Adsorbed layer on the centred square lattice, with V₁, V₂, W₁, W₂, ε_A and ε_B

The infinite centred square lattice consists of the integer points (x, y), of type A where x + y is even and B where it is odd, with metric R² = x² + y². Each site has an occupation n = 0 or 1, and H = Σ V nᵢnⱼ + Σ W nᵢnⱼnₖ, counting each pair once, with couplings labelled by symmetry class. A particle also costs ε_A on type A and ε_B on type B. The particles model adatoms on the top (A) and hollow (B) sites of an fcc(100) face, ignoring any lower symmetry of the substrate. W₁ acts on every image of the right triangle (0,0), (1,0), (0,1) (2 per site). W₂ acts on every image of the right triangle (0,0), (1,0), (1,1) (2 per site).

class | R² | example | pairs per site
1 | 1 | (0,0) to (1,0), A–B | 2
2 | 2 | (0,0) to (1,1), A–A | 1

Bound the least energy per site E₀ at each coverage θ from 0 to 1, for (V₁, V₂, W₁, W₂, ε_A, ε_B) = (5, 3, −1, 1, 0, 2), (20, 10, 1, −3, 19, 0), (6, −2, −3, 3, 1, 0), (5, 1, 1, 1, 0, 3) and (6, 3, 1, −1, 0, 6).

With spatial averages θ = ⟨n⟩, P = ⟨nᵢnⱼ⟩ and T = ⟨nᵢnⱼnₖ⟩, the energy per site is E = 2V₁P₁ + V₂P₂ + 2W₁T₁ + 2W₂T₂ + (1/2)ε_A θ_A + (1/2)ε_B θ_B. An inequality that holds in every state of a small cluster can be averaged over all the cluster's symmetry images. That makes it a linear constraint on these moments in any configuration, periodic or not. Below, a, b, c, … are the values on a cluster's sites, in order, and brackets give the classes of their pairs. Coexisting domains of two structures attain the chord between their points (θ, E). Kanamori's method proves a chord to be E₀ by writing E minus the chord as a sum of nonnegative terms. Overall θ = (θ_A + θ_B)/2.

For (5, 3, −1, 1, 0, 2), E = θ_B + 10P₁ + 3P₂ − 2T₁ + 2T₂. A search of periodic cells suggests these structures, with moments (θ_A, θ_B, P₁, P₂, T₁, T₂):
I: the empty lattice; (0, 0, 0, 0, 0, 0); θ = 0, E = 0
II: particles only at (0,0), with periods (2,0), (0,2) (4-site √2×√2 cell); (1/2, 0, 0, 0, 0, 0); θ = 1/4, E = 0
III: vacancies on type A and particles on type B; (0, 1, 0, 0, 0, 0); θ = 1/2, E = 1
IV: vacancies only at (0,0), with periods (2,0), (0,2) (4-site √2×√2 cell); (1/2, 1, 1/2, 0, 1/2, 0); θ = 3/4, E = 5
V: the full lattice; (1, 1, 1, 1, 1, 1); θ = 1, E = 14

On the right triangle a (0,0), b (1,0), c (0,1) [types ABB; ab, ac in class 1; abc in T₁], ⟨ab(1−c) + ac(1−b)⟩ = 2P₁ − 2T₁, so L₁ = P₁ − T₁ ≥ 0.
Chord I–II is exact, as E = 2L₁ + θ_B + 8P₁ + 3P₂ + 2T₂ ≥ 0.
On the right triangle a (0,0), b (1,0), c (1,1) [types ABA; ab, bc in class 1; ac in 2; abc in T₂], L₂ = ⟨(1−a)(1−b)(1−c)⟩ = 1 − 2θ_A − θ_B + 2P₁ + P₂ − T₂ ≥ 0.
Chord II–III is exact, as E − (4θ − 1) = 2L₁ + L₂ + 6P₁ + 2P₂ + 3T₂ ≥ 0.
On (0,0), (1,0) [types AB; in class 1], L₃ = ⟨(1−a)(1−b)⟩ = 1 − θ_A − θ_B + P₁ ≥ 0.
Chord III–IV is exact, as E − (16θ − 7) = 2L₁ + L₂ + 6L₃ + 2P₂ + 3T₂ ≥ 0.
On (0,0), (1,0), (1,1) [types ABA; ab, bc in class 1; abc in T₂], L₄ = ⟨b(1−a)(1−c)⟩ = θ_B − 2P₁ + T₂ ≥ 0.
Chord IV–V is exact, as E − (36θ − 22) = 2L₁ + 3L₂ + 12L₃ + 5L₄ + 7(1 − θ_B) ≥ 0.

So at chemical potential μ the ground state has θ = 1/4 for 0 < μ < 4, θ = 1/2 for 4 < μ < 16 and θ = 3/4 for 16 < μ < 36. A linear program at fixed θ also bounds E₀, starting from the range that the one-site moments leave each term alone (Fréchet's inequalities). The table gives its bound at the θ of II, III and IV as larger clusters are admitted, and the worst gap there, relative to the 49/16 by which IV beats a random arrangement with the same θ, which has E = 129/16.

θ | 1/4 | 1/2 | 3/4 | gap
each term alone (Fréchet) | −1/4 | −1/2 | 5 | 49%
plus L on ≤ 3 sites | 0 | 1 | 5 | 0

For (20, 10, 1, −3, 19, 0), E = (19/2)θ_A + 40P₁ + 10P₂ + 2T₁ − 6T₂. The candidates are:
I: θ = 0, E = 0
III: θ = 1/2, E = 0
IV: θ = 3/4, E = 103/4
V: θ = 1, E = 111/2

On (0,0), (1,0), (1,1) [types ABA; ac in class 2; abc in T₂], L₅ = ⟨ac(1−b)⟩ = P₂ − T₂ ≥ 0.
Chord I–III is exact, as E = 6L₅ + (19/2)θ_A + 40P₁ + 4P₂ + 2T₁ ≥ 0.
On the sites of L₁, L₆ = ⟨a(1−b)(1−c)⟩ = θ_A − 2P₁ + T₁ ≥ 0.
Chord III–IV is exact, as E − (103θ − 103/2) = 44L₃ + 6L₅ + 2L₆ + (15/2)(1 − θ_B) + 4P₂ ≥ 0.
Chord IV–V is exact, as E − (119θ − 127/2) = 52L₃ + 4L₄ + 10L₅ + 2L₆ + (23/2)(1 − θ_B) ≥ 0.
So θ = 1/2 for 0 < μ < 103 and θ = 3/4 for 103 < μ < 119.

For (6, −2, −3, 3, 1, 0), E = (1/2)θ_A + 12P₁ − 2P₂ − 6T₁ + 6T₂. The candidates are:
I: θ = 0, E = 0
VI: particles on type A and vacancies on type B; (1, 0, 0, 1, 0, 0); θ = 1/2, E = −3/2
IV: θ = 3/4, E = 13/4
V: θ = 1, E = 21/2

On the sites of L₂, ⟨a(1−b)(1−c) + c(1−a)(1−b)⟩ = 2θ_A − 2P₁ − 2P₂ + 2T₂, so L₇ = θ_A − P₁ − P₂ + T₂ ≥ 0.
Chord I–VI is exact, as E + 3θ = 6L₁ + 2L₇ + (3/2)θ_B + 8P₁ + 4T₂ ≥ 0.
Chord VI–IV is exact, as E − (19θ − 11) = 6L₁ + 11L₃ + (3/2)L₄ + 2L₇ + (5/2)T₂ ≥ 0.
Chord IV–V is exact, as E − (29θ − 37/2) = 6L₁ + 16L₃ + 4L₄ + 2L₇ + (5/2)(1 − θ_B) ≥ 0.
So θ = 1/2 for −3 < μ < 19 and θ = 3/4 for 19 < μ < 29. At θ = 1/2 the linear program's bound, with Fréchet's inequalities always kept, drops from −3/2 to −15/4 without L₁. No other single L matters there.

For (5, 1, 1, 1, 0, 3), E = (3/2)θ_B + 10P₁ + P₂ + 2T₁ + 2T₂. The candidates are:
I: θ = 0, E = 0
II: θ = 1/4, E = 0
VI: θ = 1/2, E = 1
IV: θ = 3/4, E = 15/2
V: θ = 1, E = 33/2

Chord I–II is exact, as E = (3/2)θ_B + 10P₁ + P₂ + 2T₁ + 2T₂ ≥ 0.
Chord II–VI is exact, as E − (4θ − 1) = L₂ + (1/2)θ_B + 8P₁ + 2T₁ + 3T₂ ≥ 0.
On the square a (0,0), b (1,0), c (0,1), d (1,1) [types ABBA; ab, ac, bd, cd in 1; ad in 2; abc, bcd in T₁; abd, acd in T₂], ⟨2abcd + a(1−b)(1−c)(1−d) + d(1−a)(1−b)(1−c)⟩ = 2θ_A − 4P₁ − 2P₂ + 2T₁ + 4T₂, so L₈ = θ_A − 2P₁ − P₂ + T₁ + 2T₂ ≥ 0.
Chord VI–IV is exact, as E − (26θ − 12) = 3L₂ + 9L₃ + (1/2)L₄ + 2L₈ + (1/2)T₂ ≥ 0.
Chord IV–V is exact, as E − (36θ − 39/2) = (1/2)L₂ + 19L₃ + 3L₄ + (1/2)L₅ + 2L₆ ≥ 0.
So θ = 1/4 for 0 < μ < 4, θ = 1/2 for 4 < μ < 26 and θ = 3/4 for 26 < μ < 36. At θ = 1/2 the linear program's bound drops from 1 to 3/4 without L₂. No other single L matters there.

For (6, 3, 1, −1, 0, 6), E = 3θ_B + 12P₁ + 3P₂ + 2T₁ − 2T₂. The candidates are:
I: θ = 0, E = 0
II: θ = 1/4, E = 0
III: θ = 1/2, E = 3
VII: vacancies only at (1,0), with periods (2,0), (0,2) (4-site √2×√2 cell); (1, 1/2, 1/2, 1, 0, 1/2); θ = 3/4, E = 19/2
V: θ = 1, E = 18

Chord I–II is exact, as E = 2L₅ + 3θ_B + 12P₁ + P₂ + 2T₁ ≥ 0.
Chord II–III is exact, as E − (12θ − 3) = 3L₂ + 6P₁ + 2T₁ + T₂ ≥ 0.
Chord III–VII is exact, as E − (26θ − 10) = 4L₂ + 6L₃ + L₈ + T₁ ≥ 0.
Chord VII–V is exact, as E − (34θ − 16) = 3L₂ + 12L₃ + L₄ + 2L₆ + (1 − θ_A) ≥ 0.
So θ = 1/4 for 0 < μ < 12, θ = 1/2 for 12 < μ < 26 and θ = 3/4 for 26 < μ < 34. At θ = 1/2 the linear program's bound drops from 3 to 4/3 without L₂. No other single L matters there.

The searches whose results were kept took 0.6 s.